Moment hierarchy for the spin-1/2 XY model on the floret pentagonal lattice, J = (1, 1, 1)

Spins 1/2 with Pauli matrices X, Y, Z sit on the infinite floret pentagonal lattice (the dual of the tiling 3⁴.6). Its 2D cell has nine sites (A, B1 to B6, C1, C2), and B2(0,−1) is B2 shifted by (0,−1) cells. Each cell's 15 bonds form three symmetry classes:
class 1, J₁ = 1: A–B1, A–B2(0,−1), A–B3, A–B4, A–B5(1,0), A–B6 (making six-arm stars)
class 2, J₂ = 1: B1–B2, B3–B4(−1,−1), B5–B6 (making dimers)
class 3, J₃ = 1: B1–C1, B2–C2, B3–C1(0,−1), B4–C2, B5–C1, B6–C2(−1,−1) (making three-arm stars)
H = Σ J (XᵢXⱼ + YᵢYⱼ) counts each bond once. Bound the ground-state energy per site, e.

Bounds and proved ranges are rounded outwards (lower ends down, upper ends up). Gaps and percentages come from the printed numbers.

Let t₁, t₂, t₃ be the means of ⟨XX + YY⟩ over each class. Then e = (2/3)t₁ + (1/3)t₂ + (2/3)t₃. Averaged over spin rotations about z, a bond has ⟨XX⟩ = ⟨YY⟩ = t/2. Squares give a first bound. Products are symmetrized, so that anticommuting strings cancel, and a string outside H is bounded by ±1.
Call A site 0 and B1, B3, B4, B6, B2(0,−1), B5(1,0) sites 1 to 6, with T₁ = X₀X₁+X₀X₂+X₀X₃+X₀X₄+X₀X₅+X₀X₆+Y₀Y₁+Y₀Y₂+Y₀Y₃+Y₀Y₄+Y₀Y₅+Y₀Y₆. For V = 9.2 + T₁,
  0 ≤ V² = 84.64 + 18.4 T₁ + T₁².
On average T₁ = 6t₁ and T₁² ≤ 84, so 110.4 t₁ ≥ −168.64.
Call B1 site 0 and A, B2, C1 sites 1 to 3, with T₁ = X₀X₁+Y₀Y₁, T₂ = X₀X₂+Y₀Y₂ and T₃ = X₀X₃+Y₀Y₃. For V = 4 + 0.6 T₁ + T₂ + 0.8 T₃,
  0 ≤ V² = 16 + 4.8 T₁ + 8T₂ + 6.4 T₃ + 0.36 T₁² + 1.2 T₁T₂ + 0.96 T₁T₃ + T₂² + 1.6 T₂T₃ + 0.64 T₃².
On average T₁ = t₁, T₂ = t₂, T₃ = t₃, T₁² ≤ 4, T₁T₂ ≤ 2, T₁T₃ ≤ 2, T₂² ≤ 4, T₂T₃ ≤ 2 and T₃² ≤ 4, so 4.8 t₁ + 8t₂ + 6.4 t₃ ≥ −31.52.
Call C1 site 0 and B1, B5, B3(0,1) sites 1 to 3, with T₁ = X₀X₁+X₀X₂+X₀X₃+Y₀Y₁+Y₀Y₂+Y₀Y₃. For V = 4.9 + T₁,
  0 ≤ V² = 24.01 + 9.8 T₁ + T₁².
On average T₁ = 3t₃ and T₁² ≤ 24, so 29.4 t₃ ≥ −48.01.
Multiplying by 0.004227, 1/24 and 0.01361 and adding gives e ≥ −2.6796 + R, with the remainder R = 0.000006 t₁ − 0.00014 t₃ (rounded away from zero). Since t₁ ≥ −2 and t₃ ≤ 2, R ≥ −0.0003. So e ≥ −2.6799.

Any state bounds e from above. These repeat a unit along the given cell vectors, perhaps with commuting or disjoint gates on top, so that interval arithmetic can evaluate them on the infinite lattice.
optimized unit | repeated by | e ≤
27 unentangled spins | (1,2) (1,−1) | −1.2355
18 spins with 30 commuting gates exp(−iθSᶻSᶻ), one a bond, in local axes | (1,2) (1,0) | −1.3722
one 15-site and one 12-site cluster | (1,2) (1,−1) | −1.3693
one 15-site and one 12-site cluster joined by four 4-site, two 3-site and one 2-site gate | (1,2) (1,−1) | −1.4154

The matrix ⟨P†Q⟩ over any list of operators is positive semidefinite in every state. A ground state averaged over symmetries keeps its energy, so entries can be equated under translations and 6 point operations, and many vanish or coincide by spin symmetries and time reversal. Optimizing over the remaining entries, or moments, is a semidefinite program, whose dual certificate is verified in interval arithmetic. Lists are centred on A, B1 and C1, with 1 included, and reach is the sum of an operator's sites' distances from the centre, in bonds. For example, with A, B1, B3, B4 as sites 0 to 3, the matrix's real part includes
P \ Q | X₀ | X₁ | X₂ | iZ₀Y₂ | iZ₀Y₃
X₀ | 1 | (1/2)t₁ | (1/2)t₁ | (1/2)t₁ | (1/2)t₁
X₁ | (1/2)t₁ | 1 | ⟨X₁X₂⟩ | 0 | 0
X₂ | (1/2)t₁ | ⟨X₁X₂⟩ | 1 | −⟨Z₀Z₂⟩ | 0
iZ₀Y₂ | (1/2)t₁ | 0 | −⟨Z₀Z₂⟩ | 1 | ⟨Y₂Y₃⟩
iZ₀Y₃ | (1/2)t₁ | 0 | 0 | ⟨Y₂Y₃⟩ | 1

rung | operators added (how many at each centre) | moments | e ≥ | relative gap to −1.4154 | uncertified t₁, t₂, t₃ | seconds
1 | X, Y, Z to reach 1 (21+12+12); H's own bond strings to reach 1 (12+6+6) | 20 | −2.3571 | 67% | −1.41, −1.41, −1.41 | <0.1
2 | X, Y, Z to reach 2 (57+39+30); H's own bond strings to reach 4 (48+30+24) | 196 | −2.0340 | 44% | −1.18, −1.33, −1.20 | <0.1
3 | other Pauli strings on bonds to reach 1 (42+21+21) | 236 | −1.7238 | 22% | −0.84, −1.28, −1.10 | 0.1
4 | products of spins two steps apart to reach 2 (243+108+81) | 1097 | −1.6765 | 18% | −0.84, −1.22, −1.06 | 0.7
5 | three-spin products to reach 2 (405+81+81) | 1097 | −1.6446 | 16% | −0.81, −1.22, −1.04 | 1
6 | H's own bond strings to reach 6 (84+72+60); other Pauli strings on bonds to reach 4 (168+105+84); products of spins two steps apart to reach 3 (351+162+135); three-spin products to reach 3 (729+324+243) | 4151 | −1.5717 | 11% | −0.77, −1.16, −1.01 | 18
Three-spin products live on connected triples.

Starting from rung 5's −1.6446, each group of operators is either dropped or extended by one shell, and the extensions' gains were used to choose rung 6:
operators | e ≥ if dropped | next reach (how many) | moments | e ≥ if extended
X, Y, Z | −1.6446 | 3 (93+84+75) | 2037 | −1.6389
H's own bond strings | −1.6788 | 5 (72+60+54) | 1676 | −1.6280
other Pauli strings on bonds | −1.6459 | 3 (126+84+63) | 1986 | −1.6178
products of spins two steps apart | −1.7000 | 3 (351+162+135) | 1902 | −1.6168
three-spin products | −1.6765 | 3 (729+324+243) | 1967 | −1.5900
Dropping products of spins two steps apart costs most, 0.0554 or 24% of that rung's gap. Of the extensions that were run, that of three-spin products gains most, 0.0546 or 24% of that rung's gap. Adding other Pauli strings on bonds gained 0.3102 at first, but only 0.0013 of that is lost by dropping them now.

Rung 6 raises the −2.6799 worked out above to −1.5717, with a separate certificate that isn't printed. So −1.5717 ≤ e ≤ −1.4154, which is 0.1799 to 0.3362 below the unentangled state's −1.2355. Diagonalizing 9 sites with periods (1,0) (0,1) gives an uncertified −1.3879, which the upper bound rules out for the infinite lattice. Minimizing and maximizing a mean under rung 5 and e ≤ −1.4154 bounds it too.
symmetry-averaged mean | rung 6, uncertified | best trial state | proved range
t₁ | −0.767 | −0.642 | −1.124 to −0.219
t₂ | −1.165 | −1.191 | −1.748 to 0.235
t₃ | −1.008 | −0.885 | −1.305 to −0.388
XX on A–B2 (2 steps) | 0.162 | not run | −0.373 to 0.489
XX on A–C1 (2 steps) | 0.096 | not run | −0.221 to 0.454
XX on A–B1(1,0) (3 steps) | −0.097 | not run | −0.813 to 0.737
XX on A–A(1,0) (3 steps) | −0.198 | not run | not run
XX on A–B2(1,0) (4 steps) | 0.261 | not run | not run

At other values of J₂, rung 5 and a state with commuting gates, its repeating unit and angles chosen afresh for each row, give these bounds, beside the rung's uncertified means:
J₂ | e ≥ | e ≤ | relative gap | t₁ | t₂ | t₃ | XX on A–B2
0.25 | −1.4895 | −1.4220 | 4.7% | −1.08 | 0.71 | −1.25 | −0.42
0.5 | −1.4686 | −1.3514 | 8.7% | −0.93 | −0.58 | −1.12 | −0.02
0.75 | −1.5467 | −1.2963 | 19% | −0.85 | −1.11 | −1.06 | 0.16
1.25 | −1.7492 | −1.4707 | 19% | −0.79 | −1.29 | −1.03 | 0.20
1.5 | −1.8593 | −1.5793 | 18% | −0.77 | −1.36 | −1.00 | 0.23
2 | −2.0954 | −1.8196 | 15% | −0.76 | −1.47 | −0.92 | 0.27